Ising model on the body-centred tetragonal lattice, with J₁, J₂, J₄, Y and h

The infinite body-centred tetragonal lattice consists of the integer points (x, y, z) with all three coordinates even or all odd, with metric R² = x² + y² + 3z². Each site has a spin σ = ±1, and H = Σ J σᵢσⱼ + Σ Y σᵢσⱼσₖσₗ − Σ h σᵢ, counting each pair once, with couplings labelled by symmetry class. Y acts on every image of the tetrahedron (0,0,0), (2,0,0), (1,−1,1), (1,1,1) (2 per site).

class | R² | example | pairs per site
1 | 4 | (0,0,0) to (2,0,0) | 2
2 | 5 | (0,0,0) to (1,1,1) | 4
4 | 12 | (0,0,0) to (0,0,2) | 1

Bound the ground-state energy per site, E₀, for (J₁, J₂, J₄, Y, h) = (4, 1, 1, 1, 13), (−8, 4, 2, 1, 28) and (3, 1, −1, 1, 11).

With spatial averages M = ⟨σ⟩, C = ⟨σᵢσⱼ⟩ and U = ⟨σᵢσⱼσₖσₗ⟩, the energy per site is E = 2J₁C₁ + 4J₂C₂ + J₄C₄ + 2YU − hM. An inequality that holds in every state of a small cluster can be averaged over all the cluster's symmetry images. That makes it a linear constraint on these moments in any configuration, periodic or not. Below, a, b, c, … are the values on a cluster's sites, in order, and brackets give the classes of their pairs. Each step adds a constraint that the last optimum violates, and minimizes E again. The steps were picked from a wider search, with the final certificate known.

For (4, 1, 1, 1, 13), E = −13M + 8C₁ + 4C₂ + C₄ + 2U. Term by term, E ≥ −28 at the moments (M, C₁, C₂, C₄, U) = (1, −1, −1, −1, −1).
On the pair a (0,0,0), b (2,0,0) [in class 1], L₁ = ⟨(1−a)(1−b)⟩ = 1 − 2M + C₁ ≥ 0. It was −2 at the last optimum; now linear programming gives E ≥ −15 at (0, −1, −1, −1, −1).
On the triangle a (0,0,0), b (2,0,0), c (1,1,1) [ab in class 1; ac, bc in 2], ⟨(a+b+c)²⟩ = 3 + 2C₁ + 4C₂ ≥ 1, as the sum is odd, so L₂ = 1 + C₁ + 2C₂ ≥ 0. It was −2; now E ≥ −12 at (1, 1, −1, −1, −1).
On (0,0,0), (0,0,2) [in class 4], L₃ = ⟨(1−a)(1−b)⟩ = 1 − 2M + C₄ ≥ 0. It was −2; now E ≥ −11 at (0, −1, 0, −1, −1).
On the tetrahedron a (0,0,0), b (2,0,0), c (1,−1,1), d (1,1,1) [ab, cd in 1; ac, ad, bc, bd in 2; abcd in U], ⟨(1−a)(1−b)(1+c)(1+d) + (1+a)(1+b)(1−c)(1−d)⟩ = 2 + 4C₁ − 8C₂ + 2U, so L₄ = 1 + 2C₁ − 4C₂ + U ≥ 0. It was −2; now E ≥ −43/4 at (1/4, −1/2, −1/4, −1/2, −1).
On the tetrahedron a (0,0,0), b (2,0,0), c (1,−1,1), d (1,1,1) [ab, cd in 1; ac, ad, bc, bd in 2], ⟨(a+b+c+d−1)²⟩ = 5 − 8M + 4C₁ + 8C₂ ≥ 1, so L₅ = 1 − 2M + C₁ + 2C₂ ≥ 0. It was −1/2; now E ≥ −17/2 at (1/2, 0, 0, 0, −1).
The certificate is E + 17/2 = L₁ + L₃ + (5/4)L₄ + (9/2)L₅ + (3/4)(1 + U), in which no term is negative. From above, a search of periodic cells suggests σ = −1 only where x + y + z ≡ 0 mod 4 (4-site cell). Per cell 4 of 8, 8 of 16 and 2 of 4 pairs are antiparallel, which matches the optimum, so E₀ = −17/2.
Relative to the ordering energy (a uniformly random configuration’s energy minus this one’s), 17/2, the gap went 229%, 76%, 41%, 29%, 26%, 0, and dropping one constraint reopens it to 5.9% (L₁), 12% (L₃), 29% (L₄) or 26% (L₅). For general couplings the multipliers are h − 2J₁ − 2J₂ − 2J₄ on L₁, J₄ on L₃, (4J₁ + 2J₄ − h)/4 on L₄, (4J₁ + 4J₂ + 2J₄ − h)/2 on L₅ and (8Y + h − 4J₁ − 2J₄)/4 on (1 + U). Varying h alone, the proof holds for 12 ≤ h ≤ 18.

For (−8, 4, 2, 1, 28), E = −28M − 16C₁ + 16C₂ + 2C₄ + 2U. With L₁ to L₅, E ≥ −44 at (1, 1, 0, 1, −1).
On (0,0,0), (1,1,1) [in class 2], L₆ = ⟨(1−a)(1−b)⟩ = 1 − 2M + C₂ ≥ 0. It was −1; now E ≥ −36 at (0, 1, −1, −1, −1).
On (0,0,0), (1,1,1), (0,0,2) [ab, bc in 2; ac in 4], (a+b+c)² ≥ 1 gives L₇ = 1 + 2C₂ + C₄ ≥ 0. It was −2; now E ≥ −100/3 at (1/3, 1, −1/3, −1/3, −1).
On the tetrahedron a (0,0,0), b (2,0,0), c (1,−1,1), d (1,1,1), add these lines, whose means follow the arrows:
  −(ab + cd) → −2C₁
  abcd → U
Over 2⁴ states the least sum is −1, so L₈ = 1 − 2C₁ + U ≥ 0. It was −2; now E ≥ −88/3 at (1/3, 1, −1/3, −1/3, 1).
The certificate is E + 88/3 = (2/3)L₃ + (40/3)L₆ + (4/3)L₇ + 2L₈ + 12(1 − C₁). Take σ = −1 only where z ≡ 0 mod 3 (3-site cell). Per cell 0 of 6, 8 of 12 and 2 of 3 pairs are antiparallel, which matches the optimum, so E₀ = −88/3.
Relative to the ordering energy, 88/3, the gap went 50%, 23%, 14%, 0, and dropping one constraint reopens it to 2.3% (L₃), 36% (L₆), 9.1% (L₇) or 14% (L₈). As C₄ = −1/3 + (2/3)L₃ − (2/3)L₆ + (1/3)L₇, any configuration within ε of E₀ has −1/3 − (1/20)ε ≤ C₄ ≤ −1/3 + ε.

For (3, 1, −1, 1, 11), E = −11M + 6C₁ + 4C₂ − C₄ + 2U. With L₁ to L₈, E ≥ −17/2 at (1/2, 0, 0, 1, −1).
The certificate is E + 17/2 = (5/4)L₁ + (9/8)L₄ + (17/4)L₅ + (7/8)L₈ + (1 − C₄). Take σ = −1 only at (0,0,0), with periods (2,2,0), (2,−2,0), (0,0,2) (4-site cell). Per cell 4 of 8, 8 of 16 and 0 of 4 pairs are antiparallel, which matches the optimum, so E₀ = −17/2.
Relative to the ordering energy, 17/2, dropping one constraint reopens the gap to 5.9% (L₄) or 18% (L₅). Dropping just L₁ or L₈ costs nothing. The simpler choice of σ = −1 only where x − y ≡ 0 mod 4 (2-site cell) has moments (0, −1, 0, 1, 1), so the certificate's nonzero term is L₈ = 4, and it lies (7/8)·4 = 7/2 above the lower bound.

The searches whose results were kept took 1 s.